Bounds on the magnetization curve of the spin-1/2 Heisenberg antiferromagnet on the kisrhombille lattice, J = (1, 1, 1)

Spins 1/2 sit on the infinite kisrhombille lattice (the dual of the tiling 4.6.12). Its 2D cell has six sites (A, B1, B2, C1 to C3), and B1(−1,0) is B1 shifted by (−1,0) cells. Each cell's 18 bonds form three symmetry classes:
class 1, J₁ = 1: A–B1, A–B1(−1,0), A–B1(−1,1), A–B2, A–B2(0,1), A–B2(−1,1) (making a connected net)
class 2, J₂ = 1: B1–C1, B1–C2, B1–C3(1,0), B2–C1, B2–C2(0,−1), B2–C3 (making a connected net)
class 3, J₃ = 1: A–C1, A–C1(−1,1), A–C2, A–C2(−1,0), A–C3, A–C3(0,1) (making a connected net)
H = Σ J Sᵢ·Sⱼ − h Σ Sᶻᵢ counts each bond once, with ħ = 1. Bound the ground-state energy per site e at every h ≥ 0, and the field h* at which all spins become polarized.

Decimal bounds and ranges are rounded outwards (lower ends down, upper ends up). Gaps come from the rounded bounds.

Let c₁, c₂, c₃ be the mean of ⟨S·S⟩ over each class, and m that of ⟨Sᶻ⟩, which by site letter is m = (1/6)m(A) + (1/3)m(B) + (1/2)m(C). Then e = c₁ + c₂ + c₃ − hm. A piece with total spin T has Tᶻ ≤ T, so any rising line under its levels, plotted against T, is an operator inequality in Tᶻ. Averaged over the piece's symmetry copies, it holds for these means in any state. S₁, S₂, … are a piece's spins as listed, and a sum of spins shares its letter with its quantum number.

The bond A–B1 has levels −3/4, 1/4 at T = 0, 1, so c₁ ≥ max[−3/4, m(A) + m(B) − 3/4].
The bond B1–C1 likewise gives c₂ ≥ max[−3/4, m(B) + m(C) − 3/4].
The bond A–C1 likewise gives c₃ ≥ max[−3/4, m(A) + m(C) − 3/4].
(a) On the triangle {A, B2, C1}, T = S₁+S₂+S₃ gives S₁·S₂ + S₁·S₃ + S₂·S₃ = (1/2)T(T+1) − 9/8. Its lowest level for each T is −3/4, 3/4 at T = 1/2, 3/2, and Tᶻ averages to m(A) + m(B) + m(C). So
  c₁ + c₂ + c₃ ≥ max[−3/4, (3/2)m(A) + (3/2)m(B) + (3/2)m(C) − 3/2].
(b) On the bow tie {A, B1, C2, B2, C1}, K = S₂+S₃, L = S₄+S₅, M = K+L and T = S₁+M give 2S₁·M + S₄·S₅ + S₂·S₃ = T(T+1) − M(M+1) + (1/2)L(L+1) + (1/2)K(K+1) − 9/4. Its lowest level for each T is −5/2, −5/2, 5/2 at T = 1/2, 3/2, 5/2, and Tᶻ averages to m(A) + 2m(B) + 2m(C). So
  4c₁ + 2c₂ + 4c₃ ≥ max[−5/2, 5m(A) + 10m(B) + 10m(C) − 10].

Minimizing e under these, with c₁ ≤ 1/4, c₂ ≤ 1/4, c₃ ≤ 1/4, |m(A)| ≤ 1/2, |m(B)| ≤ 1/2 and |m(C)| ≤ 1/2, gives a broken line:
h | optimal c₁, c₂, c₃ | optimal m(A), m(B), m(C) | e ≥
0 to 9/4 | −1/4, −1/4, −1/4 | 0, 0, 1/2 | −3/4 − (1/4)h
9/4 to 63/8 | −3/16, 1/8, −1/2 | −1/4, 3/8, 1/2 | −9/16 − (1/3)h
above 63/8 | 1/4, 1/4, 1/4 | 1/2, 1/2, 1/2 | 3/4 − (1/2)h
As e is concave in h, and its slope is at least −1/2, only the corners need proof, each by a positive combination of the inequalities:
  h = 0: e = (c₁ + c₂ + c₃) ≥ −3/4
  h = 9/4: e = (3/8)(−m(C)) + (3/8)(c₂ − m(B) − m(C)) + (1/8)(2c₁ + 2c₂ + 2c₃ − 3m(A) − 3m(B) − 3m(C)) + (3/8)(2c₁ + c₂ + 2c₃) ≥ −3/16 − 9/32 − 3/8 − 15/32 = −21/16
  h = 63/8: e = (21/16)(−m(C)) + (3/8)(c₂ − m(B) − m(C)) + (1/8)(2c₁ + 2c₂ + 2c₃ − 3m(A) − 3m(B) − 3m(C)) + (3/16)(4c₁ + 2c₂ + 4c₃ − 5m(A) − 10m(B) − 10m(C)) ≥ −21/32 − 9/32 − 3/8 − 15/8 = −51/16

Trial states give upper bounds. In the cone state the spins have azimuth 0° at A, 120° at B1, 120° at B2, 240° at C1, 240° at C2, 240° at C3 in every cell, and one polar angle θ. So e ≤ −(3/8) sin²θ + (3/4) cos²θ − (1/2)h cos θ, which is least at cos θ = (2/9)h, up to 1.
State 1 has A down and the rest up: c₁ = −1/4, c₂ = 1/4, c₃ = −1/4 and m = 1/3, so e ≤ −1/4 − (1/3)h.
State 2 has all spins up: c₁ = 1/4, c₂ = 1/4, c₃ = 1/4 and m = 1/2, so e ≤ 3/4 − (1/2)h.

The pieces are added one at a time below. Gaps are relative to 0.375, the size of the trial energy at h = 0. The last column is what the inequalities allow once e is at most the trial energy, before that is rounded.
h | e ≥ from bonds | with (a) | with (b) | e ≤ | gap | m over its saturated value
0 | −2.250 | −0.750 | −0.750 | −0.375 (cone) | 100% | ≤ 0.72
2 | −2.250 | −1.417 | −1.250 | −0.916 (state 1) | 89% | 0.16 to 0.78
4 | −2.584 | −2.084 | −1.896 | −1.583 (state 1) | 83% | 0.41 to 0.83
6 | −3.250 | −2.750 | −2.563 | −2.250 (state 2) | 83% | 0.50 to 1.00

Above h = 63/8 the lower bound equals the polarized state's energy, so h* ≤ 63/8. The cone is lower than that state up to h = 9/2. Small tilts εu, with u = 7, −2, −2, −1, −1, −1 on A, B1, B2, C1, C2, C3, do better. As Σ(uᵢ − uⱼ)² is 486, 6 and 384 by class, they change a cell's energy by ε²/2 times hΣSᵢuᵢ² − ΣJSᵢSⱼ(uᵢ − uⱼ)² = 30h − 219, which is negative for h < 73/10. So 7.300 ≤ h* ≤ 7.875.